Squares of spin sums for a Heisenberg magnet on a graph of seven sites and twelve bonds

Site i has spin sᵢ and spin vector Sᵢ (ħ = 1). Enclose the lowest eigenvalue E₀ of
  (a) H = 3S₁·S₂ + 4S₁·S₃ + 3S₁·S₄ + 4S₂·S₄ + S₂·S₅ + S₃·S₄ + 4S₃·S₆ + S₃·S₇ + S₄·S₇ + 3S₅·S₆ + 4S₅·S₇ + 3S₆·S₇, with spin 2 on sites 1, 2, 5 and 6; 5/2 on sites 3, 4 and 7
  (b) H = 2S₁·S₂ + 2S₁·S₃ + 2S₁·S₄ + 2S₂·S₄ + S₂·S₅ + 2S₃·S₄ + 2S₃·S₆ + 2S₃·S₇ + S₄·S₇ + 2S₅·S₆ + 2S₅·S₇ + 2S₆·S₇, with all spins 1

Bounds are rounded outwards (lower ones down, upper ones up). Percentages come from the rounded numbers as printed, and those for product states are rounded up.

(a) Each Sᵢ² is a number, so any diagonal may be added to the matrix of couplings. The diagonal (6, 6, 7, 4, 6, 6, 5) makes it positive semidefinite:
  2H + 6S₁² + 6S₂² + 7S₃² + 4S₄² + 6S₅² + 6S₆² + 5S₇² = (1/6)(6S₁ + 3S₂ + 4S₃ + 3S₄)² + (1/10)(5S₂ − 2S₃ + 5S₄ + 2S₇)² + (1/2)(2S₂ − S₃ + S₅ − S₇)² + (1/6)(4S₃ + 3S₅ + 6S₆ + 3S₇)² + (1/16)(−3S₃ + 8S₅ + 6S₇)² + (1/560)(S₃ + 14S₇)² + (17/84)S₃².
So E₀ ≥ −[6·6 + 6·6 + 7·(35/4) + 4·(35/4) + 6·6 + 6·6 + 5·(35/4)]/2 = −142. Not every square can vanish:
  (S₃ + 14S₇)² ≥ 5915/4. With A = S₃ and B = S₇ it equals 14(A + B)² − 13A² + 182B², which is least when A + B, A and B have the spins 0, 5/2 and 5/2.
  S₃² ≥ 35/4, as its spin is at least 5/2.
This adds [(1/560)·(5915/4) + (17/84)·(35/4)]/2, and E₀ ≥ −139.7943.

For an upper bound, take coherent spins in a plane, with sites 1 to 7 at 0°, 240°, 180°, 90°, 120°, 0°, 270°. Each bond gives its coupling times sᵢsⱼ times a cosine. Leaving out any zeros, ⟨H⟩ = 12·(−1/2) + 20·(−1) + 20·(−√3/2) + 4·(−1/2) + 20·(−1) + (25/4)·(−1) + 12·(−1/2) + 20·(−√3/2) = −241/4 − 20√3 ≤ −94.8910. For classical vectors of lengths sᵢ the same identity gives H ≥ −98, so no product state is more than 3.3% deeper.

To do better, take the state with
  S₁ + S₆ (spin 4) and S₃ coupled to spin 3/2 up, with scalar product −25/2 and ⟨S₁ᶻ⟩ = ⟨S₆ᶻ⟩ = 3/2, ⟨S₃ᶻ⟩ = −3/2
  S₄ + S₅ (spin 9/2) and S₂ + S₇ (spin 9/2) coupled to spin 0, with scalar product −99/4
In a group of sites at its largest spin p, Sᵢ acts as sᵢ/p times the group's spin, and an inner bond gives sᵢsⱼ. The moments follow from a rule: if spins p and q are coupled to total spin S with Sᶻ = S, the first has the mean z component [S(S+1) + p(p+1) − q(q+1)]/(2S + 2). A bond between separate factors of the state gives ⟨Sᵢᶻ⟩⟨Sⱼᶻ⟩. This gives ⟨H⟩ = 4·(−25/4) + 4·(−55/9) − 44/9 + 4·(−25/4) − 275/36 + 4·(−55/9) = −1337/12 ≤ −111.4166.

Hence −139.7943 ≤ E₀ ≤ −111.4166, a gap of 25% of the trial energy's depth below the spectrum's mean (at 0).

(b) The diagonal (3, 3, 5, 3, 3, 3, 3) makes the couplings positive semidefinite:
  2H + 3S₁² + 3S₂² + 5S₃² + 3S₄² + 3S₅² + 3S₆² + 3S₇² = (1/3)(3S₁ + 2S₂ + 2S₃ + 2S₄)² + (1/3)(S₂ + 3S₅ + 2S₆ + 2S₇)² + (1/15)(2S₂ + 2S₃ + 5S₄ + 3S₇)² + (1/15)(−2S₂ + 6S₃ + 5S₆ + 2S₇)² + (4/5)(S₂ − S₃ − S₇)² + (1/5)S₃².
So E₀ ≥ −[3·2 + 3·2 + 5·2 + 3·2 + 3·2 + 3·2 + 3·2]/2 = −23. Also
  (3S₁ + 2S₂ + 2S₃ + 2S₄)² ≥ 2. With A = S₁ and B = S₂ + S₃ + S₄ it equals 6(A + B)² + 3A² − 2B², which is least when the spins are 0, 1 and 1.
  (S₂ − S₃ − S₇)² ≥ 2. With A = S₂ and B = S₃ + S₇ it equals −(A + B)² + 2A² + 2B², which is least when the spins are 1, 1 and 0.
  S₃² ≥ 2, as its spin is at least 1.
This adds [(1/3)·2 + (4/5)·2 + (1/5)·2]/2, and E₀ ≥ −65/3 ≥ −21.6667.

For an upper bound, take coherent spins in a plane, with sites 1 to 7 at 0°, 240°, 180°, 90°, 120°, 0°, 300°. Then ⟨H⟩ = 2·(−1/2) + 2·(−1) + 2·(−√3/2) − 1/2 + 2·(−1) + 2·(−1/2) − √3/2 + 2·(−1/2) + 2·(−1) + 2·(1/2) = −17/2 − 3√3/2 ≤ −11.0980. For classical vectors the same identity gives H ≥ −23/2, so no product state is more than 3.7% deeper.

To do better, take the state with
  S₁ + S₆ + S₇ (spin 3) and S₃ + S₅ (spin 2) coupled to spin 1 up, with scalar product −8 and ⟨S₁ᶻ⟩ = ⟨S₆ᶻ⟩ = ⟨S₇ᶻ⟩ = 2/3, ⟨S₃ᶻ⟩ = ⟨S₅ᶻ⟩ = −1/2
  the singlet S₂·S₄ = −2
This gives ⟨H⟩ = 2·(−4/3) + 2·(−2) + 2·(−4/3) + 2·(−4/3) + 2·(−4/3) + 2·(−4/3) + 2 = −46/3 ≤ −15.3333.

Hence −21.6667 ≤ E₀ ≤ −15.3333, a gap of 41% of the trial energy's depth below the spectrum's mean (at 0). Numerically (uncertified) E₀ ≈ −17.3340, so the lower bound has 68% of the slack.